Closed-form bounds for a C₂₃H₁₅ radical with five hexagons in the Hubbard model

The molecule is C₂₃H₁₅, with the SMILES [CH2]c1ccc2cc(-c3ccccc3)c3cccc4ccc1c2c43. Its 23 carbons, numbered in that order, have one π orbital each, and the 27 bonds are 1–2–…–13, 14–15–…–23, 2–21, 5–22, 7–14, 8–13, 14–23 and 18–23. The Hamiltonian is H = −t Σ hᵢⱼ + U Σ nᵢ↑nᵢ↓, where hᵢⱼ = Σσ (c†ᵢσ cⱼσ + h.c.) hops along a bond. Here t = 1 and U = 4, so energies are in units of t.

We bracket E₀, the lowest energy of this finite lattice model with 23 π electrons, from the bond graph and its spectrum. Working figures are rounded, while bounds come from interval arithmetic.

Bounds are rounded outwards (lower ones down, upper ones up), and working figures to the nearest. Gaps and percentages come from the printed bounds, and a percentage after “at least” is rounded down.

The graph is bipartite, with the 12 atoms 1, 3, 5, 7, 9, 11, 13, 15, 17, 19, 21 and 23 on one sublattice and 11 on the other, so by Lieb's theorem the ground state has spin 1/2. Its adjacency matrix A has one zero eigenvalue, and the others are ±x, where y = x² solves y¹¹ − 27y¹⁰ + 311y⁹ − … − 423 = 0. So x = 2.58077, 2.19361, 2.03188, 1.79379, 1.45584, 1.35748, 1.18360, 1, 0.92762, 0.78382 and 0.58607. Dropping the repulsion gives E₀ ≥ −2Σx ≥ −31.789.

Langer and Mattis's bound splits H − 23 by spin, into two copies of Tσ + Σsᵢ(nᵢσ − ½), where Tσ is one spin's hopping and sᵢ = 2nᵢ,−σ − 1 = ±1 is conserved. With s the diagonal matrix of those signs, each is at least −½tr√(A² + 1 − (As + sA)). Changing sign on one sublattice reverses only the last term, so by concavity it can be dropped:
E₀ ≥ 23 − tr√(A² + 1) ≈ 23 − 2(2.7677 + 2.4108 + 2.2646 + 2.0537 + 1.7662 + 1.6860 + 1.5495 + 1.4142 + 1.3640 + 1.2706 + 1.1591) − 1 = −17.4128, and the certified bound is E₀ ≥ −17.413.

Counting closed walks avoids the eigenvalues. From tr A² = 54, Jensen's inequality gives E₀ ≥ 23 − 23√(54/23 + 1) ≥ −19.084. The graph has 27 bonds, 40 two-bond paths, 60 three-bond paths, nine three-armed stars and five 6-cycles, so tr A⁴ = 2×27 + 4×40 = 214 and tr A⁶ = 2×27 + 12×40 + 6×60 + 12×9 + 12×5 = 1062. The Gauss rule with these moments of y = x² has nodes at the roots of 1003y² − 6435y + 5776, 1.079 and 5.337, with weights 16.146 and 6.854. It can only overestimate √(y + 1), whose fourth derivative is negative, so E₀ ≥ −17.535, which recovers 93% of the 1.671 that Jensen lost.

For upper bounds, let the two spins fill the negative levels of −A with opposite staggered potentials ±Δ. At Δ = 1.5, with ω = √(x² + Δ²), each eigenvalue ±x contributes −x²/ω to the hopping energy and Δ/ω to the total staggered moment.

x | eigenvalues | ω | x²/ω | Δ/ω
2.58077 | 2 | 2.9850 | 2.2313 | 0.5025
2.19361 | 2 | 2.6574 | 1.8108 | 0.5645
2.03188 | 2 | 2.5256 | 1.6347 | 0.5939
1.79379 | 2 | 2.3383 | 1.3761 | 0.6415
1.45584 | 2 | 2.0903 | 1.0140 | 0.7176
1.35748 | 2 | 2.0231 | 0.9109 | 0.7414
1.18360 | 2 | 1.9107 | 0.7332 | 0.7851
1.00000 | 2 | 1.8028 | 0.5547 | 0.8320
0.92762 | 2 | 1.7637 | 0.4879 | 0.8505
0.78382 | 2 | 1.6924 | 0.3630 | 0.8863
0.58607 | 2 | 1.6104 | 0.2133 | 0.9314
0.00000 | 1 | 1.5000 | 0.0000 | 1.0000

The hopping energy is −22.6598, and the moment per atom is m = 0.74319. Each atom's double occupancy is (1 − mᵢ²)/4, and uneven moments only lower the total, so this spin-density wave's repulsion is at most 23(1 − m²) ≈ 10.2964, and E₀ ≤ −12.363. A self-consistent unrestricted determinant reaches −12.416, with |n↑ − n↓| = 0.88 (1), 0.77 (3, 4, 6, 15, 17, 19), 0.76 (9, 10, 11, 12, 13, 16, 20), 0.68 (7, 8, 21) and 0.67 (2, 5, 14, 18, 22, 23) on the atoms in brackets.

A product of singlets puts the six-electron ground state on the hexagons {2, 3, 4, 5, 21, 22}, {8, 9, 10, 11, 12, 13} and {14, 15, 16, 17, 18, 23} (at most −3.6687 each) and the two-electron one on 6–7 and 19–20 (2 − √8 = −0.8284 each), and leaves one electron on atom 1. The other seven bonds average to zero, so E₀ ≤ −12.662.

With the product of singlets, −17.413 ≤ E₀ ≤ −12.662, a gap of 38% of that state's binding energy from separate atoms. A matrix-product state of bond dimension 200 reaches −14.992, so at least 49% of that gap is on the upper side. Redoing the closed-form constructions at other U gives:

U | E₀ ≥ | ≤ spin-density wave | ≤ product of singlets | gap to the best of these
0.5 | −29.183 | −28.919 | −25.356 | 0.91%
1 | −26.856 | −26.056 | −22.926 | 3.1%
2 | −22.953 | −20.393 | −18.700 | 13%
8 | −11.318 | −6.588 | −7.088 | 60%
16 | −6.386 | −3.353 | −3.673 | 74%